Free energy of the two-species Widom–Rowlinson gas on the Cairo pentagonal lattice

The infinite Cairo pentagonal lattice has sites A to F in each cell (x,y). The bonds are A–B, A–C, A–E(0,−1), B–C(1,0), B–D, B–F(0,−1), C–E, D–E, D–F, E–F(−1,0) and their translates, where a bare letter means cell 0. Each site is empty (0, with n = 0) or holds a particle a or b (n = 1). cᵢⱼ is 1 for two particles of different species and otherwise 0. The Boltzmann weight has a factor (1 − cᵢⱼ) for each bond and 4^nᵢ for each site. Z sums these weights on a box of N sites with free boundaries. Bound p = lim (ln Z)/N, which is −βf per site.

Bounds are rounded outwards (lower ones down, upper ones up), and the gaps between them come from the printed numbers.

Give the states 0, a, b independent probabilities (1/5, 4/5, 0) on every site, which breaks no exclusion. By Gibbs–Bogoliubov, p is at least any state's entropy plus its mean log weight, here 0.5004 + (4/5) ln 4, so p ≥ 1.6094.

Order the sites by y, then x, then letter, and write the weight as a product of one factor W per site, which depends on that site and on a few earlier ones, its shield. Summing over the last site turns its W into a number R(shield), and so on backwards, so each site multiplies Z by between min R and max R. Moving a positive factor from some sites in one W to their translates in another leaves p unchanged, and can make R more even. Each site is numbered 0, and its shield 1, 2, … is the first k of its list, but always includes those before the semicolon, with which it interacts.
A: E(0,−1); F(0,−1), B(−1,0), F(−1,0), E(1,−1), F(1,−1)
B: A, F(0,−1); F(−1,0), E(1,−1), F(1,−1), B(−1,0)
C: A, B(−1,0); F(−1,0), B, E(−1,0), F(1,−1)
D: B; F(−1,0), C, F(1,−1), E(1,−1), E(−1,0)
E: D, C, F(−1,0); E(−1,0), B, F(1,−1)
F: D; E, B, F(1,−1), E(1,−1), F(−1,0)
Shield states are listed up to permuting the species. States that break an exclusion within the shield cannot occur, and are left out.

With nothing moved, only the sites that interact with site 0 matter.
A: W = (1 − c₀₁) · 4^n₀, so R(0) = 1 + 2×4 = 9, R(a) = 1 + 4 = 5.
B: W = (1 − c₀₁)(1 − c₀₂) · 4^n₀, so R(00) = 1 + 2×4 = 9, R(0a) = R(a0) = R(aa) = 1 + 4 = 5, R(ab) = 1.
C: W = (1 − c₀₁)(1 − c₀₂) · 4^n₀, so R(00) = 1 + 2×4 = 9, R(0a) = R(a0) = R(aa) = 1 + 4 = 5, R(ab) = 1.
D: W = (1 − c₀₁) · 4^n₀, so R(0) = 1 + 2×4 = 9, R(a) = 1 + 4 = 5.
E: W = (1 − c₀₁)(1 − c₀₂)(1 − c₀₃) · 4^n₀, so R(000) = 1 + 2×4 = 9, R(0ab) = R(a0b) = R(aab) = R(ab0) = R(aba) = R(abb) = 1, and otherwise R = 5.
F: W = (1 − c₀₁) · 4^n₀, so R(0) = 1 + 2×4 = 9, R(a) = 1 + 4 = 5.
Hence 5 × 1 × 1 × 5 × 1 × 5 ≤ e^(6p) ≤ 9 × 9 × 9 × 9 × 9 × 9, and 0.804 ≤ p ≤ 2.198.

At k = 1, move factors from 1 of A to 0 of E; 2 of B to 0 of F; 2 of C to 0 of B; 1 of D to 0 of B; 2 of E to 0 of C and 1 of F to 0 of D.
A: W = (1 − c₀₁) · 4^n₀ · 2^n₁, so R(0) = 1 + 2×4 = 9, R(a) = 2 + 8 = 10.
B: W = (1 − c₀₁)(1 − c₀₂) · 4^n₀ · (5/3)^(−n₀ + n₂) · (1/3)^n₀, so R(00) = 1 + 2×4/5 = 13/5, R(0a) = R(aa) = 5/3 + 4/3 = 3, R(a0) = 1 + 4/5 = 9/5, R(ab) = 5/3.
C: W = (1 − c₀₁)(1 − c₀₂) · 4^n₀ · 3^n₂ · (2/3)^n₀, so R(00) = 1 + 2×8/3 = 19/3, R(0a) = R(aa) = 3 + 8 = 11, R(a0) = 1 + 8/3 = 11/3, R(ab) = 3.
D: W = (1 − c₀₁) · 4^n₀ · (5/3)^(−n₀ + n₁), so R(0) = 1 + 2×12/5 = 29/5, R(a) = 5/3 + 4 = 17/3.
E: W = (1 − c₀₁)(1 − c₀₂)(1 − c₀₃) · 4^n₀ · (1/2)^n₀ · (3/2)^n₂, so R(000) = 1 + 2×2 = 5, R(00a) = R(a00) = R(a0a) = 1 + 2 = 3, R(0a0) = R(0aa) = R(aa0) = R(aaa) = 3/2 + 3 = 9/2, R(a0b) = 1, and otherwise R = 3/2.
F: W = (1 − c₀₁) · 4^n₀ · (3/5)^(n₀ − n₁), so R(0) = 1 + 2×12/5 = 29/5, R(a) = 5/3 + 4 = 17/3.
Hence 9 × 5/3 × 3 × 17/3 × 1 × 17/3 ≤ e^(6p) ≤ 10 × 3 × 11 × 29/5 × 5 × 29/5, and 1.212 ≤ p ≤ 1.821.

Next, arbitrary moved factors are optimized for each side separately, the lower one by a local search. The upper bound is then the Markov entropy decomposition, which replaces the entropy per site by that of a site given its shield. Gaps are relative to Δ ≈ 1.62, the midpoint of the best bounds.
k | shield states | p ≥ | p ≤ | gap/Δ | time
1 | 30 | 1.612 | 1.741 | 8.0% | 0.3 s
2 | 38 | 1.613 | 1.691 | 4.8% | 0.4 s
3 | 79 | 1.613 | 1.650 | 2.3% | 0.5 s
4 | 213 | 1.613 | 1.637 | 1.5% | 0.4 s
5 | 579 | 1.613 | 1.627 | 0.86% | 2 s
6 | 1,686 | 1.6136 | 1.6225 | 0.55% | 22 s

The table's best lower bound uses factors that break the symmetry as the product state does. The symmetric ones found give only 1.555. The Bethe approximation, 1.6155, is not excluded by the bounds. At k = 5, the upper bound is 2.198 with nothing moved, 1.741 with one-site factors, 1.647 with pairs, 1.628 with triples and 1.627 with four-site factors, as with all factors.

The local distribution that attains the k = 6 upper bound has, uncertified, ⟨nᵢ⟩ = 0.766, against 0.800 in the product state. With the weight 4^(nᵢ) changed to w^(nᵢ), w = 16/5 gives p ≤ 1.4576 and w = 5 gives p ≤ 1.7989. As p is convex in ln w, with slope ⟨nᵢ⟩, chords to p ≥ 1.6136 prove 0.69 ≤ ⟨nᵢ⟩ ≤ 0.84, averaged over sites. For the entropy s = p − ⟨nᵢ⟩ ln(4) that means 0.44 ≤ s ≤ 0.67, out of ln 3 = 1.099.